How low can the lattice energy of rigid-ion GaF₃ be, over all crystal structures?

Ions are modelled as classical hard spheres with central point charges: Ga³⁺ of radius 0.6 Å and F⁻ of radius 1.35 Å. Two ions that don't overlap have the energy Z_i Z_j/r, with r in Å, so the unit is e²/(4πε₀ Å), about 14.4 eV. The radii only define a model, which needn't reproduce a real compound. Bound E₀, the infimum of the Ewald energy per formula unit over all periodic arrangements with the composition GaF₃, at any density and with any cell.

Bounds are rounded outwards (lower ones down, upper ones up). Gaps and the bounds on M come from the printed energy bounds.

Onsager spreads each charge over its ion's surface. By Newton's theorem no pair energy changes, and the total with the self-energies Z²/(2R) is a nonnegative field energy. So E₀ ≥ −(9/0.6 + 3/1.35)/2 ≈ −(15 + 2.2222)/2 ≥ −8.62. Shells of like sign may overlap, since that only lowers their repulsion. So the cations' shells can grow by δ if the anions' shrink by δ. The best δ solves 9/(0.6 + δ)² = 3/(1.35 − δ)², and δ = 0.64 gives E₀ ≥ −(9/1.24 + 3/0.71)/2 ≈ −(7.2581 + 4.2254)/2 ≥ −5.75.

The contact distances are Ga–Ga 1.2, Ga–F 1.95, F–F 2.7, and the radius ratio is 0.44. Each structure type (or its antitype) below has its free parameters tuned within a range and is shrunk until ions touch. Only the nearest shells are listed.
type | F around Ga | touching, to 0.5% | volume (Å³) | E, at most
ReO₃ | 6 at 1.95, 24 at 4.36 | Ga–F | 59.3 | −4.591
Y(OH)₃ (c/a = 0.75) | 3 at 1.97, 6 at 2.56 | F–F | 49.6 | −4.129
Na₃As (c/a = 1.6) | 2 at 2.20, 3 at 2.56 | F–F | 60.7 | −3.792
Li₃N (c/a = 0.9) | 2 at 2.10, 6 at 2.70 | F–F | 79.7 | −3.782
BiF₃ | 8 at 2.70, 6 at 3.12 | F–F | 60.6 | −3.547
AuCu₃ | 12 at 2.70, 24 at 4.68 | F–F | 55.7 | −3.543
The first is Pm-3m with a = 3.900, Ga at (0, 0, 0), F at (1/2, 0, 0).
The ReO₃ type lies 1.159 above the better smearing bound. No shells overlap in it, so all of that is field energy.

More generally, replace each pair energy by a smooth h_ij(r) that is no larger beyond contact. If the matrix of Fourier transforms ĥ_ij(k) is positive semidefinite, the sum of h over all pairs and self-pairs is a sum of squares over k, so E₀ ≥ −[h_GaGa(0) + 3h_FF(0)]/2. A semidefinite program takes h_ij as a Gaussian-smoothed pair energy plus a polynomial in r² times a Gaussian, and interval arithmetic verifies it. Its dual is the relaxed optimum, a set of neighbour shells (uncertified, and counted only above 0.02 neighbours) that no crystal need have. Gaps are relative to the best lattice energy found.
method | F touching Ga | h_GaGa(0), h_FF(0) | lower bound | gap | seconds (per Gaussian width)
ionic radii | – | 15.000, 0.741 | −8.62 | 88% | –
shifted radii | – | 7.258, 1.408 | −5.75 | 25% | –
degree 3 | 7.81 | 5.351, 1.423 | −4.810 | 4.8% | 0.1
degree 7 | 6.81 | 5.313, 1.367 | −4.707 | 2.5% | 0.4
degree 15 | 6.75 | 5.317, 1.360 | −4.699 | 2.4% | 0.9
degree 23 | 6.75 | 5.3181, 1.3594 | −4.699 | 2.4% | 1.6
So −4.699 ≤ E₀ ≤ −4.591.

nearest shells | relaxed optimum | ReO₃ type
Ga around Ga | 8.78 at 3.78, 6.69 at 4.69 | 6 at 3.90, 12 at 5.52
F around Ga | 6.75 at 1.95, 25.1 at 3.89 | 6 at 1.95, 24 at 4.36
F around F | 12 at 2.70, 13.7 at 4.08 | 8 at 2.76, 6 at 3.90
Without the hard cores between like charges, the bound falls to −5.164, and the optimum has F–F pairs at 1.91.

Write E = −3M/1.95, so that M is the Madelung constant at the contact distance. The ReO₃ type has M ≥ 2.984, and no arrangement of these ions has M > 3.055.